Bounds from closed walks for the Hubbard model on the honeycomb lattice at n = 1

Spin-½ electrons move on an infinite two-dimensional lattice with sites A and B in each cell. Each cell's bonds, with the far end's cell offset in brackets, are A–B, B–A(1,0), B–A(0,1). Each site has three bonds.

  H = −Σ_bonds t T_ij + Σ_sites U d_i,

with T_ij = Σ_σ (c†_iσ c_jσ + h.c.), n_i = n_i↑ + n_i↓ and d_i = n_i↑ n_i↓. Here t = 1 and U = 8. There is n = 1 electron per site, and e is the ground-state energy per site. What do closed walks prove about e and ⟨d⟩?

Bounds are rounded outwards (lower ones down, upper ones up). Gaps come from the printed bounds, as does the percentage after “at least”, which is rounded down.

The Langer–Mattis bound. The lattice is bipartite, with A on one side and B on the other, so averaging over particle–hole conjugation makes every ⟨n_iσ⟩ = ½. Then b_iσ = (2n_i,−σ − 1)c_iσ has {b, b†} = 1 and ⟨{c, b†}⟩ = 0, so c and b obey Pauli's principle as two orbitals would. Since d = (c†b + b†c)/4 + n_σ/2, H is quadratic in them apart from U/4 per site, and a level ε of the hopping matrix gives the block [[ε, 1], [1, 0]] for each spin. Filling the negative levels gives
  e ≥ 2 − avg √(ε² + 4),
where avg is the mean over that matrix's spectrum. The Fermi sea in a staggered magnetic field ±Δ has ⟨d_i⟩ = ¼ − m_i², m_i being its staggered shift of ⟨n_i↑⟩. With |U|m² ≥ 2Δm − Δ²/|U|,
  e ≤ 2 + Δ²/8 − avg √(ε² + Δ²).

At wave vector k the levels solve ε² − 3 − 2 cos k₁ − 2 cos k₂ − 2 cos(k₁ − k₂) = 0. Let w count the walks of j steps to each site. Then Σw², averaged over the start, is M_2j = avg ε^2j.
  From A (and likewise B), by j:
    1: 1 on B(−1,0), B(0,−1), B. Σw² = 3.
    2: 3 on A; 1 on A(−1,0), A(−1,1), A(0,−1), A(0,1), A(1,−1), A(1,0). Σw² = 15.
    3: 5 on B(−1,0), B(0,−1), B; 2 on B(−1,−1), B(−1,1), B(1,−1); 1 on B(−2,0), B(−2,1), B(0,−2), B(0,1), B(1,−2), B(1,0). Σw² = 93.
    4: 15 on A; 8 on A(−1,0), A(−1,1), A(0,−1), A(0,1), A(1,−1), A(1,0); 2 on A(−2,1), A(−1,−1), A(−1,2), A(1,−2), A(1,1), A(2,−1); 1 on A(−2,0), A(−2,2), A(0,−2), A(0,2), A(2,−2), A(2,0). Σw² = 639.
    5: 31 on 3 sites; 18 on 3 sites; 11 on 6 sites; 3 on 6 sites; 2 on 3 sites; 1 on 6 sites. Σw² = 4653.
    6: 93 on A; 60 on 6 sites; 24 on 6 sites; 15 on 6 sites; 3 on 12 sites; 1 on 6 sites. Σw² = 35169.
So M_2 = 3, M_4 = 15, M_6 = 93, M_8 = 639, M_10 = 4653 and M_12 = 35169.

In x = ε², the square root has negative even derivatives and positive odd ones. So Gauss's quadrature overestimates its mean, and Radau's, with an extra node at x = 0, underestimates it.
  One Gauss node, at M_2: e ≥ 2 − √(3 + 4) ≥ −0.6458.
  One Radau node, at M_4/M_2 = 5 with weight M_2²/M_4 = 0.6, and Δ = 3.6: 2 + 1.62 − (0.4) × 3.6 − (0.6)√(5 + 12.96) gives e ≤ −0.3627.
More nodes are zeros of the orthogonal polynomials P_(j+1) = εP_j − a_j P_(j−1), with a_j = 3, 2, 3, 5/3, 44/15, 393/220. Each sum is of weight × square root, and its bound is certified from unrounded values.
  Gauss, to M_6: x² − 8x + 9 = 0 at 1.35425 and 6.64575; 0.68898 × 2.31393 + 0.31102 × 3.26278 ≈ 2.60904, so e ≥ −0.6091.
  Radau, to M_8, Δ = 3.6: 3x² − 29x + 52 = 0 at 2.37818 and 7.28849; 0.19231 × 3.60000 + 0.58792 × 3.91640 + 0.21977 × 4.49983 ≈ 3.98377, so e ≤ −0.3637.
  Gauss, to M_10: 5x³ − 63x² + 204x − 132 = 0 at 0.85976, 3.93308 and 7.80715; 0.49109 × 2.20449 + 0.36018 × 2.81657 + 0.14873 × 3.43615 ≈ 2.60813, so e ≥ −0.6082.
  Radau, to M_12, Δ = 3.6: 44x³ − 633x² + 2555x − 2524 = 0 at 1.46616, 4.84523 and 8.07498; 0.10381 × 3.60000 + 0.50615 × 3.79818 + 0.27609 × 4.21962 + 0.11395 × 4.58639 ≈ 3.98378, so e ≤ −0.3637.
Walks of 16, 24 or 32 steps give −0.6081 ≤ e ≤ −0.3637, in <0.1 s. By Radau's rule the lower formula is at most −0.6080.

Anderson's bound instead spreads one cell of H − μN over equivalent terms of an operator h on the sites A01 B01 A02 B10 A11 B11, numbered from 1, and takes its lowest level over all particle numbers. Sites are named by position, so B10 is site B of cell (1,0). The best weights, at μ = 4.21, round to
  h = −1.94(T_12 + T_23 + T_45 + T_56)/4 − 1.06 T_25 + 1.25(d_1 + d_3 + d_4 + d_6)/4 + 14.75(d_2 + d_5)/2 − 0.91(n_1 + n_3 + n_4 + n_6)/4 − 7.51(n_2 + n_5)/2.
With 0, 1, 2, … electrons the lowest levels are about 0.00, −4.92, −8.34, −8.77, −9.18, −9.35, −9.536, −9.494, −9.46, −9.20, −8.91, −5.62, −0.84. The proved minimum gives e ≥ [−9.5358 + 4.21 × 2]/2 = −0.5579.
Below, U varies, and the best bounds' gap is relative to |upper bound|.
U | Langer–Mattis | cluster | upper bound | gap
2 | −1.1717 | −1.2918 | −1.0727 | 9.2%
4 | −0.9101 | −0.9617 | −0.6739 | 35%
8 | −0.6081 | −0.5579 | −0.3637 | 53%
16 | −0.3503 | −0.2726 | −0.1860 | 47%
32 | −0.1841 | −0.1315 | −0.0935 | 41%
The cluster is better at U = 8, 16 and 32. At large U the two formulas tend to −6/|U| and −3/|U|.

At U = 8, a matrix-product state of bond dimension 120 on independent strips improves the upper bound to −0.3965, so at least 13% of the gap between the two 32-step bounds lies on the upper side. Thus −0.5579 ≤ e ≤ −0.3965. The lower bound comes from the cluster, as worked above. Since e is concave in U with slope ⟨d⟩, the chord to U = 16 gives ⟨d⟩ ≥ (−0.2726 + 0.3965)/8 ≥ 0.015, and that to U = 4 gives ⟨d⟩ ≤ (−0.3965 + 0.9101)/4 ≤ 0.129. Uncertified, the lower formula's slope is 0.053, and the best trial state has 0.043.